Closed-form bounds for a benzenoid C₂₈H₁₆ hydrocarbon of seven rings in the Hubbard model

The molecule is C₂₈H₁₆, with the SMILES c1ccc2cc3cc4c(cc3cc2c1)cc1ccc2cccc3ccc4c1c23. Its 28 carbons, numbered in that order, have one π orbital each, and the 34 bonds are 1–2–…–14, 15–16–…–28, 1–14, 4–13, 6–11, 8–26, 9–15, 16–27, 19–28 and 23–28. The Hamiltonian is H = −t Σ hᵢⱼ + U Σ nᵢ↑nᵢ↓, where hᵢⱼ = Σσ (c†ᵢσ cⱼσ + h.c.) hops along a bond. Here t = 1 and U = 1, so energies are in units of t.

We bracket E₀, the lowest energy of this finite lattice model with 28 π electrons, from the bond graph and its spectrum. Working figures are rounded, while bounds come from interval arithmetic.

Bounds are rounded outwards (lower ones down, upper ones up), and working figures to the nearest. Gaps and percentages come from the printed bounds, and a percentage after “at least” is rounded down.

The graph is bipartite, with the 14 atoms 1, 3, 5, 7, 9, 11, 13, 16, 18, 20, 22, 24, 26 and 28 on one sublattice and 14 on the other, so by Lieb's theorem the ground state has spin 0. Its adjacency matrix A has no zero eigenvalues, and the eigenvalues are ±x, where y = x² solves y¹⁴ − 34y¹³ + 509y¹² − … + 225 = 0. So x = 2.5924, 2.4049, 2.1463, 1.8502, 1.7992, 1.4866, 1.4319, 1.2767, 1.1234, 1 (twice), 0.8584, 0.5296 and 0.2426. Dropping the repulsion gives E₀ ≥ −2Σx ≥ −39.485.

Langer and Mattis's bound splits H − 7 by spin, into two copies of Tσ + 0.25Σsᵢ(nᵢσ − ½), where Tσ is one spin's hopping and sᵢ = 2nᵢ,−σ − 1 = ±1 is conserved. With s the diagonal matrix of those signs, each is at least −½tr√(A² + 0.0625 − 0.25(As + sA)). Changing sign on one sublattice reverses only the last term, so by concavity it can be dropped:
E₀ ≥ 7 − tr√(A² + 0.0625) ≈ 7 − 2(2.6044 + 2.4179 + 2.1608 + 1.8670 + 1.8165 + 1.5075 + 1.4536 + 1.3009 + 1.1509 + 2×1.0308 + 0.8941 + 0.5856 + 0.3484) = −33.3384, and the certified bound is E₀ ≥ −33.339.

Counting closed walks avoids the eigenvalues. From tr A² = 68, Jensen's inequality gives E₀ ≥ 7 − 28√(17/7 + 0.0625) ≥ −37.193. The graph has 34 bonds, 52 two-bond paths, 79 three-bond paths, 12 three-armed stars and seven 6-cycles, so tr A⁴ = 2×34 + 4×52 = 276 and tr A⁶ = 2×34 + 12×52 + 6×79 + 12×12 + 12×7 = 1394. The Gauss rule with these moments of y = x² has nodes at the roots of 388y² − 2533y + 2327, 1.1061 and 5.4223, with weights 19.4207 and 8.5793. It can only overestimate √(y + 0.0625), whose fourth derivative is negative, so E₀ ≥ −34.087, which recovers 81% of the 3.854 that Jensen lost.

From above, the free determinant has double occupancy 1/4 on each atom, so E₀ ≤ 7 − 2Σx ≤ −32.484.

The free determinant Φ can also be mixed with Σ(nᵢ↑ − ½)(nᵢ↓ − ½)Φ. Φ's bond orders pᵢⱼ = (sign A)ᵢⱼ run from 0.460 on 6–11 to 0.784 on 17–18. Before rounding, they have Σp⁴ = 4.5396 over all pairs and Σp³ = 7.0989 over bonds. By Wick's theorem the new state has norm² v = (28 + 2×4.5396)/16 = 2.3175, and lies (39.4844 + 2×7.0989)/(4v) = 5.7910 above Φ. This two-state mixture has about −32.4844 + 2.8955 − √(2.8955² + v), and gives E₀ ≤ −32.860.

With the two-state mixture, −33.339 ≤ E₀ ≤ −32.860, a gap of 1.5% of that state's binding energy from separate atoms. A matrix-product state of bond dimension 200 reaches −32.887, so at least 5% of that gap is on the upper side. Redoing the closed-form constructions at other U gives:

U | E₀ ≥ | ≤ free determinant | ≤ two-state mixture | gap to the best of these
0.25 | −37.792 | −37.734 | −37.759 | 0.087%
0.5 | −36.209 | −35.984 | −36.083 | 0.35%
2 | −28.568 | −25.484 | −26.790 | 6.6%
3 | −24.793 | −18.484 | −20.996 | 18%
4 | −21.767 | −11.484 | −15.331 | 42%